The one-dimensional exponential model of H₄

Four electrons on a continuous line repel by w(r) = exp(−r/2), in atomic units. Fixed nuclei of charges 1, 1, 1 and 1 at x = −3.75, 0.25, 2.25 and 3.75 attract each with v(x) = −exp(−|x + 3.75|/2) − exp(−|x − 0.25|/2) − exp(−|x − 2.25|/2) − exp(−|x − 3.75|/2). E is the lowest singlet, and E′ the lowest triplet. Nuclear repulsion is not included.

Bounds, including those on v and orbital energies, are rounded outwards (lower ones down, upper ones up). Gaps come from the printed numbers.

Cutting the line at ±15 with Neumann conditions can only lower E, and v ≥ −0.007 outside. With one, two, three or four electrons out there, their repulsion dropped and the rest bounded as below, the energy is at least −3.272 − 0.007 = −3.279, −2.597 − 2 × 0.007 = −2.611, −1.553 − 3 × 0.007 = −1.574 or −4 × 0.007 = −0.028. So a lower bound for |x| < 15 holds on the whole line, up to −3.279.

At the nuclei, v(−3.75) = −1 − exp(−2) − exp(−3) − exp(−3.75) = −1.209, v(0.25) = −exp(−2) − 1 − exp(−1) − exp(−1.75) = −1.677, v(2.25) = −exp(−3) − exp(−1) − 1 − exp(−0.75) = −1.890 and v(3.75) = −exp(−3.75) − exp(−1.75) − exp(−0.75) − 1 = −1.670. Inside the cuts, orbitals 1 to 5 have energies of at least −1.553, −1.179, −0.875, −0.711, −0.420. Dropping w gives E ≥ −2 × 1.553 − 2 × 1.179 = −5.464.

A preliminary trial state gives E ≤ −3.63. Bazley's inequality w ≥ P[P(w + c)⁻¹P]⁻¹P − c holds for any projection P and shift c > 0. If P keeps the orbital products with energy under the cutoff −3.63 + 6c, all others stay at or above −3.63, and a finite matrix gives the bound. Projected singly, the pairs in the orbitals (1,1,2,2), even or odd under exchange, would trade means for harmonic means:
pair | number | ⟨w⟩ | 1/⟨1/(w + 0.05)⟩ − 0.05
(1,1) even | 1 | 0.581 | 0.473
(1,2) odd | 3 | 0.435 − 0.128 ≈ 0.307 | 0.239
(1,2) even | 1 | 0.435 + 0.128 ≈ 0.563 | 0.434
(2,2) even | 1 | 0.431 | 0.251
First order is about −5.464 + 0.581 + 3 × 0.307 + 0.563 + 0.431 ≈ −2.968. The cutoff −3.33 keeps 116 singlets and gives −3.662. The best trial state's main configurations in the first eight orbitals have these uncertified weights.
orbitals | energy | in that matrix's lowest state | in the best trial state
(1,1,2,3) | −2 × 1.553 − 1.179 − 0.875 = −5.160 | 0.4620 | 0.4573
(1,1,2,4) | −2 × 1.553 − 1.179 − 0.711 = −4.996 | 0.2560 | 0.2511
(1,1,2,2) | −2 × 1.553 − 2 × 1.179 = −5.464 | 0.0825 | 0.0820
(1,2,3,3) | −1.553 − 1.179 − 2 × 0.875 = −4.482 | 0.0307 | 0.0333
(1,2,2,3) | −1.553 − 2 × 1.179 − 0.875 = −4.786 | 0.0282 | 0.0263
(1,1,2,5) | −2 × 1.553 − 1.179 − 0.420 = −4.705 | 0.0275 | 0.0248
(1,2,3,4) | −1.553 − 1.179 − 0.875 − 0.711 = −4.318 | 0.0210 | 0.0228
all others | – | 0.0921 | 0.1024

Rayleigh–Ritz with walls at ±15 gives upper bounds, and gaps are relative to w's effect, 1.82.
c | cutoff | Neumann states | lower | upper | gap | time
0.05 | −3.33 | 116 | −3.662 | −3.637 | 1.4% | 80 ms
0.15 | −2.73 | 304 | −3.651 | −3.639 | 0.66% | 0.13 s
0.3 | −1.83 | 1025 | −3.6459 | −3.6415 | 0.24% | 0.59 s
So −3.6459 ≤ E ≤ −3.6415. Removing electrons in turn (the least spin is lowest, by Lieb–Mattis) leaves H₄⁺ in [−3.2709, −3.2691], costing 0.3706 to 0.3768, then H₄²⁺ in [−2.59675, −2.59671], costing 0.67235 to 0.67419, then H₄³⁺ in [−1.55267, −1.55266], costing 1.04404 to 1.04409.

The same method encloses the other state.
state | bound without w (inside the cuts) | main orbitals and weight | lower | upper | minus E
lowest triplet | −5.160 | (1,1,2,3), 53% | −3.6226 | −3.6181 | [0.0189, 0.0278]

Moving the four nuclei gives:
spacings | nuclear repulsion | that plus E | E′ − E (≥ 0 by Lieb–Mattis)
3, 1, 0.5 | 2.3216 | [−2.1919, −2.1846] | [0.0901, 0.1104]
3.5, 1.5, 1 | 1.6710 | [−2.3738, −2.3644] | [0.0414, 0.0608]
4, 2, 1.5 | 1.22266 | [−2.4233, −2.4188] | [0.0189, 0.0278]
4.5, 2.5, 2 | 0.9065 | [−2.4216, −2.4162] | [0.0032, 0.0168]
5.5, 3.5, 3 | 0.5132 | [−2.3695, −2.3663] | [0, 0.0052]
So along this path the total has a local minimum between (3.5, 1.5, 1) and (5.5, 3.5, 3).